Three spinless fermions in a harmonic trap with a dimple, in one dimension

Three spinless fermions (ħ = m = 1) move in the continuum on the whole line, in the potential v(x) = 0.5x² − 2 exp(−x²/0.25). They have the Gaussian repulsion w(r) = 2 exp(−4r²). E is the lowest level, and E′ the second level.

Bounds, including those on v, orbital energies and Onsager's cost, are rounded outwards (lower ones down, upper ones up). Gaps come from the printed numbers.

Cutting the line at ±6 with Neumann conditions can only lower E, and v ≥ 17.999 outside. With one, two or three particles out there, their repulsion dropped and the rest bounded as below, the energy is at least 0.861 + 17.999 = 18.860, −0.550 + 2 × 17.999 = 35.448 or 3 × 17.999 = 53.997. So a lower bound for |x| < 6 holds on the whole line, up to 18.860.

Inside the cuts, orbitals 1 to 6 have energies of at least −0.550, 1.288, 2.244, 3.311, 4.318, 5.338. Dropping w gives E ≥ −0.550 + 1.288 + 2.244 = 2.982.

Onsager: w is positive definite, so the three particles with countercharges 0.5, 0.7 and 0.5 at −1.25, 0 and 1.25 have energy ≥ 0, self-terms included. In place of their repulsion, v gains 0.5w(|x + 1.25|) + 0.7w(|x|) + 0.5w(|x − 1.25|), at a cost of ½(3 + 0.5² + 0.7² + 0.5²)w(0) + 0.7w(1.25) + 0.25w(2.5) ≤ 3.993. The new levels inside the cuts give E ≥ 0.405 + 1.977 + 2.835 − 3.993 = 1.224, worse than dropping w.

A preliminary trial state gives E ≤ 3.25. Bazley's inequality w ≥ P[P(w + c)⁻¹P]⁻¹P − c holds for any projection P and shift c > 0. If P keeps the orbital products with energy under the cutoff 3.25 + 3c, all others stay at or above 3.25, and a finite matrix gives the bound. Projected singly, the pairs in the orbitals (1,2,3), even or odd under exchange, would trade means for harmonic means:
pair | number | ⟨w⟩ | 1/⟨1/(w + 0.2)⟩ − 0.2
(1,2) odd | 1 | 0.383 − 0.249 ≈ 0.134 | 0.046
(1,3) odd | 1 | 0.212 − 0.133 ≈ 0.079 | 0.027
(2,3) odd | 1 | 0.351 − 0.274 ≈ 0.077 | 0.022
First order is about 2.982 + 0.134 + 0.079 + 0.077 ≈ 3.272. The cutoff 3.85 keeps one state and gives 3.083. The best trial state's main configurations in the first eight orbitals have these uncertified weights.
orbitals | energy | in that matrix's lowest state | in the best trial state
(1,2,3) | −0.550 + 1.288 + 2.244 = 2.982 | 1.0000 | 0.9910
(1,3,4) | −0.550 + 2.244 + 3.311 = 5.005 | left out | 0.0056
(1,2,5) | −0.550 + 1.288 + 4.318 = 5.056 | left out | 0.0020
(1,3,6) | −0.550 + 2.244 + 5.338 = 7.032 | left out | 0.0004
all others | – | under 0.0005 | 0.0010

Rayleigh–Ritz with walls at ±6 gives upper bounds, and gaps are relative to w's effect, 0.265.
c | cutoff | Neumann states | lower | upper | gap | time
0.2 | 3.85 | 1 | 3.08 | 3.28 | 75% | 20 ms
0.7 | 5.35 | 4 | 3.15 | 3.26 | 42% | 30 ms
1.5 | 7.75 | 10 | 3.197 | 3.256 | 22% | 30 ms
3 | 12.25 | 46 | 3.229 | 3.252 | 8.7% | 30 ms
7 | 24.25 | 366 | 3.2448 | 3.2481 | 1.2% | 90 ms
10 | 33.25 | 899 | 3.24649 | 3.24745 | 0.36% | 0.35 s
At the fixed cutoff 24.25, c = 0.35 gives 3.2179, c = 3.5 gives 3.2420, c = 7 gives 3.2448 and c = 7.7 gives only the omitted states' 24.25 − 3 × 7.7 = 1.15. Altogether 3.24649 ≤ E ≤ 3.24745.

The same method encloses the other states.
state | bound without w (inside the cuts) | main orbitals and weight | lower | upper | minus E
second level | 4.049 | (1,2,4), 99% | 4.3341 | 4.3353 | [1.08665, 1.08881]
third level | 5.005 | (1,3,4), 99% | 5.25453 | 5.25552 | [2.00708, 2.00903]

Other repulsions give:
w | E | E′ − E
0.2 exp(−4r²) | [3.01310, 3.01316] | [1.06868, 1.06880]
0.5 exp(−4r²) | [3.05503, 3.05532] | [1.07138, 1.07198]
exp(−4r²) | [3.12180, 3.12280] | [1.07570, 1.07790]
3 exp(−4r²) | [3.3555, 3.3616] | [1.0927, 1.1056]